Cutting a C₁₄H₁₄ hydrocarbon with one hexagon into fragments: lower bounds in the Hubbard model

The molecule is C₁₄H₁₄, with the SMILES C=CC=CC=CC1=CC(=C)C(=C)C=C1. Its 14 carbons, numbered in that order, have one π orbital each, and the 14 bonds are 1–2–…–10, 11–12, 13–14, 7–14, 9–11 and 11–13. The Hamiltonian is H = −t Σ hᵢⱼ + U Σ nᵢ↑nᵢ↓, where hᵢⱼ = Σσ (c†ᵢσ cⱼσ + h.c.) hops along a bond. Here t = 1 and U = 4, so energies are in units of t.

We bound E₀, the lowest energy of this finite lattice model with 14 π electrons, using interacting pieces of at most six atoms.

Bounds are rounded outwards (lower ones down, upper ones up, after a tiny safety margin that can shift even round values). Gaps and percentages come from the printed numbers.

From above, the best determinant found, which breaks spin symmetry with |n↑ − n↓| up to 0.89, gives −6.499 and a matrix-product state of bond dimension 200 gives E₀ ≤ −7.978, with a hopping energy of −13.5. For a lower bound, put xᵢ = nᵢ − 1 and qᵢ = xᵢ²/2. Since Σxᵢ = 0, the on-site terms equal 4Σqᵢ. If H is cut into pieces, E₀ is at least the sum of their lowest eigenvalues, each taken over all electron numbers N and spins S (Anderson's bound).

Start with the bonds. Each term is shared equally among those of the 14 pieces that contain it. Like pieces share a row.

piece | how many | N, S | energy ≥
−h₁₂ + 4q₁ + 2q₂ | 1 | 2, 0 | −1.0001
−h₂₃ + 2(q₂ + q₃) | 5 | 2, 0 | −1.2361
−h₆₇ + 2q₆ + (4/3)q₇ | 5 | 2, 0 | −1.3334
−h₉,₁₀ + (4/3)q₉ + 4q₁₀ | 2 | 2, 0 | −1.0704
−h₉,₁₁ + (4/3)(q₉ + q₁₁) | 1 | 2, 0 | −1.4416

So E₀ ≥ −1.0001 − 5×1.2361 − 5×1.3334 − 2×1.0704 − 1.4416 = −17.4300. The pieces' ground states disagree: ⟨q₉⟩ is 0.111 in {9, 10} but 0.171 in {9, 11} (the trial state has 0.123). Moving a little of a term to the piece where it contributes the higher energy raises the sum.

The next table tunes the shares, then adds a free-electron piece that spans the whole graph (its minimum is −Σ|one-electron levels|), and then lets overlapping pieces trade terms Sᵢ·Sⱼ, xᵢxⱼ and longer hops that cancel in the sum. A piece that lies inside a larger one is dropped. A linking piece is a bond that those rings miss, with its neighbours if that makes at most six.

pieces | how many | atoms in each | equal | tuned | free piece | trades | gap/hopping energy | seconds
bonds | 14 | 2 | −17.43 | −17.31 | −13.89 | −13.89 | 44% | 2.5
stars (an atom and its neighbours) | 11 | 3–4 | −10.65 | −9.25 | −9.25 | −9.18 | 8.9% | 2.9
connected triples | 17 | 3 | −11.54 | −10.40 | −10.32 | −10.26 | 17% | 4.8
hexagons with linking pieces | 8 | 4–6 | −10.49 | −8.85 | −8.85 | −8.67 | 5.1% | 13
connected sets of four | 22 | 4 | −11.34 | −9.01 | −9.01 | −8.74 | 5.6% | 14
bonds with all their neighbours | 11 | 4–6 | −10.37 | −8.79 | −8.79 | −8.57 | 4.4% | 12

For the bonds with all their neighbours, the three steps remove 66%, 0% and 9% of the equal shares' gap.

Here is a whole certificate on the bonds with all their neighbours, with the shares from the column “tuned” rounded. Four pieces are left with no terms. A piece's slack is its mean in the trial state less its bound.

piece | copies | N, S | energy ≥ | slack
−(h₁₂ + h₂₃) − 0.4h₃₄ + 4(q₁ + q₂) + 3.2q₃ − 0.4q₄ | 1 | 4, 0 | −1.603 | 0.065
−0.6h₃₄ − 0.7h₄₅ − 0.2h₅₆ + 0.8q₃ + 3.9q₄ + 1.8q₅ − 0.2q₆ | 1 | 4, 0 | −0.993 | 0.133
−0.3h₄₅ − 0.6h₅₆ − 0.2h₆₇ + 0.5q₄ + 2q₅ + 2.2q₆ − 0.1q₇ | 1 | 4, 0 | −0.735 | 0.103
−0.2(h₅₆ + h₇,₁₄) − 0.5h₆₇ − 0.3h₇₈ + 0.2q₅ + 1.9q₆ + 1.6q₇ + 0.4q₈ | 1 | 5, 1/2 | −0.755 | 0.124
−0.3h₆₇ − 0.4h₇₈ − 0.8h₇,₁₄ − 0.5h₁₃,₁₄ + 0.1q₆ + 2.6q₇ + 0.5(q₈ + q₁₃) + 3.6q₁₄ | 1 | 5, 1/2 | −1.238 | 0.166
−0.3h₇₈ − (h₈₉ + h₉,₁₀) − 0.5h₉,₁₁ − 0.1q₇ + 3.1q₈ + 4.1q₉ + 4q₁₀ + 0.1q₁₁ | 1 | 5, 1/2 | −1.648 | 0.128
−0.5(h₉,₁₁ + h₁₃,₁₄) − (h₁₁,₁₂ + h₁₁,₁₃) − 0.1q₉ + 3.9q₁₁ + 4q₁₂ + 3.5q₁₃ + 0.4q₁₄ | 1 | 5, 1/2 | −1.832 | 0.106

So E₀ ≥ −1.603 − 0.993 − 0.735 − 0.755 − 1.238 − 1.648 − 1.832 = −8.804. The slacks add up to 0.825, which is this certificate's gap up to rounding, and 20% of that lies in the piece on {6, 7, 8, 13, 14}. The best entry in the table of all the cuts gives −8.57 ≤ E₀ ≤ −7.978.